# Squares built from the electrons' equations of motion: the π electrons of the molecule O=CC=S with its C3–S bond stretched to 2.15 Å

The molecule C₂H₂OS (SMILES O=CC=S, with its heavy atoms numbered from the left), with its C3–S bond stretched from 1.62 to 2.15 Å. Bond lengths in Å: O–C2 1.20. We keep 4 electrons in 4 atom-centred combinations of RHF/6-31G orbitals, and freeze the other 34. They are 1 = p(O), 2 = p(C2), 3 = p(C3), 4 = p(S). Only the Coulomb integrals (pp|qq) are kept, and the mean field of the others is included in h.

H = Σ h_pq E_pq + ½ Σ (pq|rs) (E_pq E_rs − δ_qr E_ps), where E_pq = a†_p↑ a_q↑ + a†_p↓ a_q↓. It is defined by these rounded integrals, in units of 10 millihartree, with h_pq = h_qp and (pq|rs) = (qp|rs) = (rs|pq). Any others are zero.
h11 = −138, h22 = −121, h33 = −105, h44 = −102, h12 = −17, h13 = 2, h23 = −12, h34 = −5
(11|11) = 83, (11|22) = 37, (11|33) = 21, (11|44) = 12, (22|22) = 65, (22|33) = 31, (22|44) = 16, (33|33) = 61, (33|44) = 23, (44|44) = 46

Proved bounds are rounded outwards, and the gaps between them come from the printed numbers. Means, estimates and other approximate numbers below are rounded one at a time, so a list of them can miss its exact total in the last digit, and one that shows as zero may just be small. The bounds and gains that are used to compare choices come from unrounded coefficients, so a proof with rounded ones can differ from them. Choices that are combined are tuned again together, so their gains do not simply add.

The aim is to bound the lowest energy E of 4 electrons from below, with one pair of squares for each spin orbital. Write a1 = a_1↑, s1↓ = 2 a†_1↓ a_1↓ − 1, z1 = E_11 − 1, T12 = E_12 + E_21 and |A|² = A†A. In these terms,
H = −326 − 26.5 z1 − 4.5 z2 + 0.5 z3 − 28 z4 − 17 T12 + 2 T13 − 12 T23 − 5 T34 + 41.5 z1² + 32.5 z2² + 30.5 z3² + 23 z4² + 37 z1 z2 + 21 z1 z3 + 12 z1 z4 + 31 z2 z3 + 16 z2 z4 + 23 z3 z4

## A trial state

For an upper bound use a Gutzwiller state ψ. Start from the determinant with these molecular orbitals, given as unnormalized combinations of orbitals 1 to 4:
two electrons in each of (20, 10, 3, 0) and (−1, 1, 4, 20)
Expand it in occupations of the original orbitals, and multiply each term by g_p for every doubly occupied p, with g = (0.4, 0.95, 0.7, 0.2).
Summing exactly over its determinants gives, after rounding,
⟨z⟩ ≈ (0.16, −0.15, −0.33, 0.32), with the variances (0.28, 0.32, 0.26, 0.23)
⟨T12⟩ ≈ 1.69, ⟨T13⟩ ≈ 0.10, ⟨T23⟩ ≈ 0.57, ⟨T34⟩ ≈ 1.43
and E ≤ −357.90.

## The squares

The commutator [a_p, H] is a sum of hops h_pq a_q, plus a_p times the potential of the other electrons. Take an operator of that form, with adjustable coefficients:
B_p = (φ_p + Δ_p s_p↓) a_p + Σ f_pq a_q, with φ_p = v_p + Σ Λ_pq z_q, and both sums over q ≠ p.
If B_p were exactly [a_p, H − μN], and removing an electron from p and adding one to it each cost a sharp energy w, measured from the chemical potential μ, then w a_p + B_p and w a_p† − B_p† would both annihilate the ground state. Scaling w and B_p together only changes the weight of their squares, so our w needn't be that energy. So let G_p be (|w a_p + B_p|² + |w a_p† − B_p†|²)/4w, plus the same with the spins exchanged. Its terms with six fermion operators cancel, and expanding gives
G_p = w/2 + ½ Σ f_pq (1 − Λ_pq/2w) T_pq + Δ_p (2 z_p² − 1) + (1 + Δ_p/w) φ_p z_p + (Σ f_pq² + Δ_p² + φ_p²)/2w ≥ 0.
We allow an f_pq only where h_pq isn't zero. Then f_pq + f_qp ≈ 2 h_pq would pay for a whole hop, though it is usually best to pay for only part. Each Δ_p takes 2 Δ_p z_p² out of the repulsion, and the constant is least when w² ≈ Σ f_pq² + Δ_p² + v_p². Whatever hopping is left over can still be bounded by filling levels, and whatever repulsion is left over can be dropped, so long as it stays positive.

## Using only each orbital's own repulsion

Begin with every Λ = 0. For charges that add up to zero, the repulsion is at least about 13.4 Σ z², so equal Δ could be at most about 6.7. Tuning all the coefficients numerically, and keeping the best of five attempts after rounding, gives
w1 = 24.1, B1 = (−7.8 + 14.8 s1↓) a1 − 18.6 a2 − 1.7 a3
w2 = 8.5, B2 = (1.7 + 3 s2↓) a2 − 6.5 a1 − 4.3 a3
w3 = 16.2, B3 = (10 + 9.4 s3↓) a3 − 1.1 a1 − 8.2 a2 − 8.8 a4
w4 = 2.2, B4 = (−1.3 + 1.8 s4↓) a4 − 1.2 a3

Expanded and rounded, without the terms that round to zero, these give
G1 ≈ 10.3 − 12.6 z1 − 9.3 T12 − 0.9 T13 + 29.6 z1²
G2 ≈ 5.5 + 2.3 z2 − 3.3 T12 − 2.2 T23 + 6 z2²
G3 ≈ 9 + 15.8 z3 − 0.6 T13 − 4.1 T23 − 4.4 T34 + 18.8 z3²
G4 ≈ 0.7 − 2.4 z4 − 0.6 T34 + 3.6 z4²

What the unrounded G leave is
H − Σ G ≈ −351.6 − 13.9 z1 − 6.8 z2 − 15.3 z3 − 25.6 z4 − 4.5 T12 + 3.4 T13 − 5.8 T23 + 11.9 z1² + 26.5 z2² + 11.7 z3² + 19.4 z4² + 37 z1 z2 + 21 z1 z3 + 12 z1 z4 + 31 z2 z3 + 16 z2 z4 + 23 z3 z4
Exact elimination shows that its quadratic part W(z), before rounding, is nonnegative for charges that add up to zero, so we can drop the square W(z − m), with the tuned centre m = (0.05, −0.07, −0.31, 0.33), which has the same sum as z. With the unrounded coefficients, that leaves a constant of at least −285.26 and a matrix of terms in the E_pq whose eigenvalues, rounded down, are −20.51, −20.49, −20.49 and −5.96. Filling the lowest gives E ≥ −285.26 − 2·20.51 − 2·20.49 = −367.26.

The lower bound is at most 9.36 below the upper bound. Evaluating each nonnegative part in ψ shows where that slack lies.

| part | slack |
| --- | --- |
| G1 | 1.54 |
| G2 | 0.47 |
| G3 | 1.99 |
| G4 | 0.34 |
| the dropped square W(z − m) | 3.09 |
| the one-electron part, above its minimum | 1.92 |
| rounding of the total and of the rows above | 0.01 |

## Adding the other orbitals' charges

The Δ are limited by the patterns of charges on which W nearly vanishes, and it is smallest on about (−0.9, 0.2, 1.0, −0.3). These squares make each charge fluctuate, but say nothing about how different charges are correlated, so the bound acts as if they fluctuated together in the cheapest way. A term Λ_pq lets G_p limit the covariance of z_p and z_q, so it should help most where the covariance that the bound assumes is furthest from that in ψ. The table has every pair. The last column is the gain from allowing that pair's two Λ (computed, allowing several squares for each orbital, and not proved).

| pair | covariance that the bound assumes | in ψ | gain |
| --- | --- | --- | --- |
| 1–2 | −0.24 | −0.26 | 0.88 |
| 1–3 | 0.18 | −0.01 | 1.08 |
| 1–4 | −0.12 | −0.02 | 0.75 |
| 2–3 | −0.23 | −0.05 | 0.87 |
| 2–4 | 0.16 | −0.01 | 0.94 |
| 3–4 | −0.12 | −0.20 | 0.64 |

A pair can help with others though not alone, so we start from all those in the table, and leave out each in turn, smallest gain first, if 90% of their combined gain remains. With several squares still allowed, all the pairs in the table would together gain about 1.66, and 1–2 and 1–3 alone give 1.56 of that. Tuning again as before, with just one G for each orbital, gives
w1 = 20.2, B1 = (−8.2 + 13.4 s1↓ + 2.2 z2 − 3.4 z3) a1 − 14.7 a2 − a3
w2 = 19.9, B2 = (3.8 + 8.5 s2↓ + 3 z1) a2 − 14 a1 − 9.9 a3
w3 = 9.4, B3 = (6.6 + 6 s3↓ − 1.1 z1) a3 − 0.5 a1 − 4.7 a2 − 4.8 a4
w4 = 10.2, B4 = (−6.7 + 8.5 s4↓) a4 − 5.2 a3

Expanded and rounded, without the terms that round to zero, these give
G1 ≈ 8.2 − 13.6 z1 − 0.9 z2 + 1.4 z3 − 6.9 T12 − 0.5 T13 + 26.8 z1² + 0.1 z2² + 0.3 z3² + 3.7 z1 z2 − 5.7 z1 z3 − 0.4 z2 z3
G2 ≈ 11 + 0.6 z1 + 5.4 z2 − 6.5 T12 − 5 T23 + 0.2 z1² + 17 z2² + 4.3 z1 z2
G3 ≈ 5.3 − 0.8 z1 + 10.8 z3 − 0.3 T13 − 2.4 T23 − 2.4 T34 + 0.1 z1² + 12 z3² − 1.8 z1 z3
G4 ≈ 3.7 − 12.3 z4 − 2.6 T34 + 17 z4²

What the unrounded G leave is
H − Σ G ≈ −354.2 − 12.7 z1 − 9 z2 − 11.7 z3 − 15.7 z4 − 3.6 T12 + 2.8 T13 − 4.7 T23 + 14.4 z1² + 15.4 z2² + 18.2 z3² + 6 z4² + 29.1 z1 z2 + 28.5 z1 z3 + 12 z1 z4 + 31.4 z2 z3 + 16 z2 z4 + 23 z3 z4
Exact elimination shows that its quadratic part W(z), before rounding, is nonnegative for charges that add up to zero, so we can drop the square W(z − m), with the tuned centre m = (−0.03, −0.01, −0.05, 0.09), which has the same sum as z. With the unrounded coefficients, that leaves a constant of at least −300.83 and a matrix of terms in the E_pq whose eigenvalues, rounded down, are −16.32, −16.31, −16.3 and −4.5. Filling the lowest gives E ≥ −300.83 − 2·16.32 − 2·16.31 = −366.09.

The lower bound is at most 8.19 below the upper bound. Evaluating each nonnegative part in ψ shows where that slack lies.

| part | slack |
| --- | --- |
| G1 | 1.55 |
| G2 | 1.11 |
| G3 | 1.37 |
| G4 | 1.73 |
| the dropped square W(z − m) | 0.82 |
| the one-electron part, above its minimum | 1.59 |
| rounding of the total and of the rows above | 0.02 |

## Result

So −366.09 ≤ E ≤ −357.90 is proved for this Hamiltonian. The window is 8.19 wide (about 82 millihartree). Diagonalizing in floating point gives E ≈ −358.12, which isn't part of the proof.

# The same method for H₅⁻ as a straight chain with spacing 0.95 Å

H₅⁻, as a straight chain with spacing 0.95 Å. We keep all 6 electrons, in 5 atom-centred combinations of RHF/6-31G orbitals. They are 1 = s(H1), 2 = s(H2), 3 = s(H3), 4 = s(H4), 5 = s(H5). Only the Coulomb integrals (pp|qq) are kept, and the mean field of the others is included in h. Off-diagonal elements of h that are smaller than 20 millihartree are dropped.

H = Σ h_pq E_pq + ½ Σ (pq|rs) (E_pq E_rs − δ_qr E_ps), where E_pq = a†_p↑ a_q↑ + a†_p↓ a_q↓. It is defined by these rounded integrals, in units of 10 millihartree, with h_pq = h_qp and (pq|rs) = (qp|rs) = (rs|pq). Any others are zero.
h11 = −145, h22 = −178, h33 = −184, h44 = −178, h55 = −145, h12 = −30, h13 = 9, h23 = −37, h24 = 9, h34 = −37, h35 = 9, h45 = −30
(11|11) = 69, (11|22) = 44, (11|33) = 26, (11|44) = 18, (11|55) = 13, (22|22) = 87, (22|33) = 48, (22|44) = 27, (22|55) = 18, (33|33) = 84, (33|44) = 48, (33|55) = 26, (44|44) = 87, (44|55) = 44, (55|55) = 69

The aim is to bound the lowest energy E of 6 electrons from below, with one pair of squares for each spin orbital. Write a1 = a_1↑, s1↓ = 2 a†_1↓ a_1↓ − 1, z1 = E_11 − 1, T12 = E_12 + E_21 and |A|² = A†A. In these terms,
H = −518 − 9.5 z1 + 2.5 z2 + 6 z3 + 2.5 z4 − 9.5 z5 − 30 T12 + 9 T13 − 37 T23 + 9 T24 − 37 T34 + 9 T35 − 30 T45 + 34.5 z1² + 43.5 z2² + 42 z3² + 43.5 z4² + 34.5 z5² + 44 z1 z2 + 26 z1 z3 + 18 z1 z4 + 13 z1 z5 + 48 z2 z3 + 27 z2 z4 + 18 z2 z5 + 48 z3 z4 + 26 z3 z5 + 44 z4 z5

## A trial state

For an upper bound use a Gutzwiller state ψ. Start from the determinant with these molecular orbitals, given as unnormalized combinations of orbitals 1 to 5:
two electrons in each of (20, 10, −2, −3, 2), (2, −3, −2, 10, 20) and (−2, 11, 20, 11, −2)
Expand it in occupations of the original orbitals, and multiply each term by g_p for every doubly occupied p, with g = (0.7, 0.9, 0.85, 0.9, 0.7).
Summing exactly over its determinants gives, after rounding,
⟨z⟩ ≈ (0.42, −0.04, 0.24, −0.04, 0.42), with the variances (0.35, 0.44, 0.43, 0.44, 0.35)
⟨T12⟩ ≈ 1.48, ⟨T13⟩ ≈ −0.63, ⟨T23⟩ ≈ 1.20, ⟨T24⟩ ≈ 0.14, ⟨T34⟩ ≈ 1.20, ⟨T35⟩ ≈ −0.63, ⟨T45⟩ ≈ 1.48
and E ≤ −653.99.

## Using only each orbital's own repulsion

Begin with every Λ = 0. For charges that add up to zero, the repulsion is at least about 12.66 Σ z², so equal Δ could be at most about 6.3. Tuning all the coefficients numerically, and keeping the best of five attempts after rounding, gives
w1 = 17.6, B1 = (−10.9 + 9.9 s1↓) a1 − 12.4 a2 + 4.6 a3
w2 = 14.5, B2 = (−0.3 + 4.3 s2↓) a2 − 10.3 a1 − 9.3 a3 + 0.3 a4
w3 = 70.9, B3 = (−14 + 8.2 s3↓) a3 + 18.7 a1 − 45.3 a2 − 45.3 a4 + 18.7 a5
w4 = 14.5, B4 = (−0.3 + 4.3 s4↓) a4 + 0.3 a2 − 9.3 a3 − 10.3 a5
w5 = 17.6, B5 = (−10.9 + 9.9 s5↓) a5 + 4.6 a3 − 12.4 a4

Expanded and rounded, without the terms that round to zero, these give
G1 ≈ 10 − 17 z1 − 6.2 T12 + 2.3 T13 + 19.8 z1²
G2 ≈ 10.2 − 0.4 z2 − 5.2 T12 − 4.7 T23 + 0.2 T24 + 8.6 z2²
G3 ≈ 63 − 15.6 z3 + 9.4 T13 − 22.7 T23 − 22.7 T34 + 9.4 T35 + 16.4 z3²
G4 ≈ 10.2 − 0.4 z4 + 0.2 T24 − 4.7 T34 − 5.2 T45 + 8.6 z4²
G5 ≈ 10 − 17 z5 + 2.3 T35 − 6.2 T45 + 19.8 z5²

What the unrounded G leave is
H − Σ G ≈ −621.5 + 7.5 z1 + 2.9 z2 + 21.6 z3 + 2.9 z4 + 7.5 z5 − 18.7 T12 − 2.7 T13 − 9.7 T23 + 8.7 T24 − 9.7 T34 − 2.7 T35 − 18.7 T45 + 14.7 z1² + 34.9 z2² + 25.6 z3² + 34.9 z4² + 14.7 z5² + 44 z1 z2 + 26 z1 z3 + 18 z1 z4 + 13 z1 z5 + 48 z2 z3 + 27 z2 z4 + 18 z2 z5 + 48 z3 z4 + 26 z3 z5 + 44 z4 z5
Exact elimination shows that its quadratic part W(z), before rounding, is nonnegative for charges that add up to zero, so we can drop the square W(z − m), with the tuned centre m = (0.4, 0.01, 0.18, 0.01, 0.4), which has the same sum as z. With the unrounded coefficients, that leaves a constant of at least −820.32 and a matrix of terms in the E_pq whose eigenvalues, rounded down, are 10.53, 14.41, 47.82, 47.85 and 66.13. Filling the lowest gives E ≥ −820.32 + 2·10.53 + 2·14.41 + 2·47.82 = −674.8.

The lower bound is at most 20.81 below the upper bound.

| part | slack |
| --- | --- |
| G1 | 2.64 |
| G2 | 0.85 |
| G3 | 0.76 |
| G4 | 0.85 |
| G5 | 2.64 |
| the dropped square W(z − m) | 11.15 |
| the one-electron part, above its minimum | 1.92 |

## Adding the other orbitals' charges

The Δ are limited by the patterns of charges on which W nearly vanishes, and it is smallest on about (0.3, −0.8, 1.0, −0.8, 0.3). The table has every pair. The last column is the gain from allowing that pair's two Λ (computed, allowing several squares for each orbital, and not proved).

| pair | covariance that the bound assumes | in ψ | gain |
| --- | --- | --- | --- |
| 1–2 | −0.20 | −0.23 | 0.14 |
| 1–3 | 0.14 | −0.05 | 0.71 |
| 1–4 | −0.04 | −0.03 | 0.04 |
| 1–5 | −0.09 | −0.04 | 0.68 |
| 2–3 | −0.36 | −0.17 | 2.44 |
| 2–4 | 0.25 | −0.01 | 1.15 |
| 2–5 | −0.04 | −0.03 | 0.04 |
| 3–4 | −0.36 | −0.17 | 2.44 |
| 3–5 | 0.14 | −0.05 | 0.71 |
| 4–5 | −0.20 | −0.23 | 0.14 |

A pair can help with others though not alone, so we start from all those in the table, and leave out each in turn, smallest gain first, if 90% of their combined gain remains. With several squares still allowed, all the pairs in the table would together gain about 6.15, and 2–3, 2–4, 3–4 and 3–5 alone give 5.99 of that. Tuning again as before, with just one G for each orbital, gives
w1 = 7.4, B1 = (−4.7 + 4.2 s1↓) a1 − 5.3 a2 + 1.9 a3
w2 = 35, B2 = (−1.6 + 11.7 s2↓ + 8.3 z3 + 2 z4) a2 − 24.9 a1 − 19.5 a3 + 0.5 a4
w3 = 74.4, B3 = (−19.8 + 17.1 s3↓ + 11.3 z2 + 18.2 z4 + 8.7 z5) a3 + 18.9 a1 − 43.5 a2 − 42.5 a4 + 18.4 a5
w4 = 34.8, B4 = (−1.8 + 11.3 s4↓ + 1.3 z2 + 5.9 z3) a4 + 0.5 a2 − 20.8 a3 − 24.2 a5
w5 = 8.3, B5 = (−5.2 + 4.8 s5↓ − 1.2 z3) a5 + 2.4 a3 − 5.8 a4

Expanded and rounded, without the terms that round to zero, these give
G1 ≈ 4.3 − 7.4 z1 − 2.7 T12 + T13 + 8.4 z1²
G2 ≈ 22.1 − 2.1 z2 − 0.4 z3 − 0.1 z4 − 12.5 T12 − 8.6 T23 + 0.2 T24 + 23.4 z2² + z3² + 0.1 z4² + 11.1 z2 z3 + 2.7 z2 z4 + 0.5 z3 z4
G3 ≈ 54.2 − 3 z2 − 24.4 z3 − 4.8 z4 − 2.3 z5 + 9.5 T13 − 20.1 T23 − 18.7 T34 + 8.7 T35 + 0.9 z2² + 34.2 z3² + 2.2 z4² + 0.5 z5² + 13.9 z2 z3 + 2.8 z2 z4 + 1.3 z2 z5 + 22.4 z3 z4 + 10.7 z3 z5 + 2.1 z4 z5
G4 ≈ 22.6 − 0.1 z2 − 0.3 z3 − 2.4 z4 + 0.2 T24 − 9.5 T34 − 12.1 T45 + 0.5 z3² + 22.6 z4² + 0.2 z2 z3 + 1.7 z2 z4 + 7.8 z3 z4
G5 ≈ 4.7 + 0.8 z3 − 8.2 z5 + 1.3 T35 − 2.9 T45 + 0.1 z3² + 9.6 z5² − 1.9 z3 z5

What the unrounded G leave is
H − Σ G ≈ −626 − 2.1 z1 + 7.7 z2 + 30.3 z3 + 9.8 z4 + z5 − 14.9 T12 − 1.4 T13 − 8.3 T23 + 8.5 T24 − 8.8 T34 − 0.9 T35 − 15 T45 + 26.1 z1² + 19.2 z2² + 6.2 z3² + 18.6 z4² + 24.4 z5² + 44 z1 z2 + 26 z1 z3 + 18 z1 z4 + 13 z1 z5 + 22.8 z2 z3 + 19.8 z2 z4 + 16.7 z2 z5 + 17.3 z3 z4 + 17.2 z3 z5 + 41.9 z4 z5
Exact elimination shows that its quadratic part W(z), before rounding, is nonnegative for charges that add up to zero, so we can drop the square W(z − m), with the tuned centre m = (0.5, 0.13, −0.19, 0.09, 0.47), which has the same sum as z. With the unrounded coefficients, that leaves a constant of at least −843.75 and a matrix of terms in the E_pq whose eigenvalues, rounded down, are 17.44, 21.94, 47.33, 47.37 and 66.14. Filling the lowest gives E ≥ −843.75 + 2·17.44 + 2·21.94 + 2·47.33 = −670.33.

The lower bound is at most 16.34 below the upper bound.

| part | slack |
| --- | --- |
| G1 | 1.12 |
| G2 | 2.14 |
| G3 | 1.36 |
| G4 | 2.12 |
| G5 | 1.35 |
| the dropped square W(z − m) | 6.47 |
| the one-electron part, above its minimum | 1.78 |

## Result

So −670.33 ≤ E ≤ −653.99 is proved for this Hamiltonian. The window is 16.34 wide (about 163 millihartree). Diagonalizing in floating point gives E ≈ −654.74, which isn't part of the proof.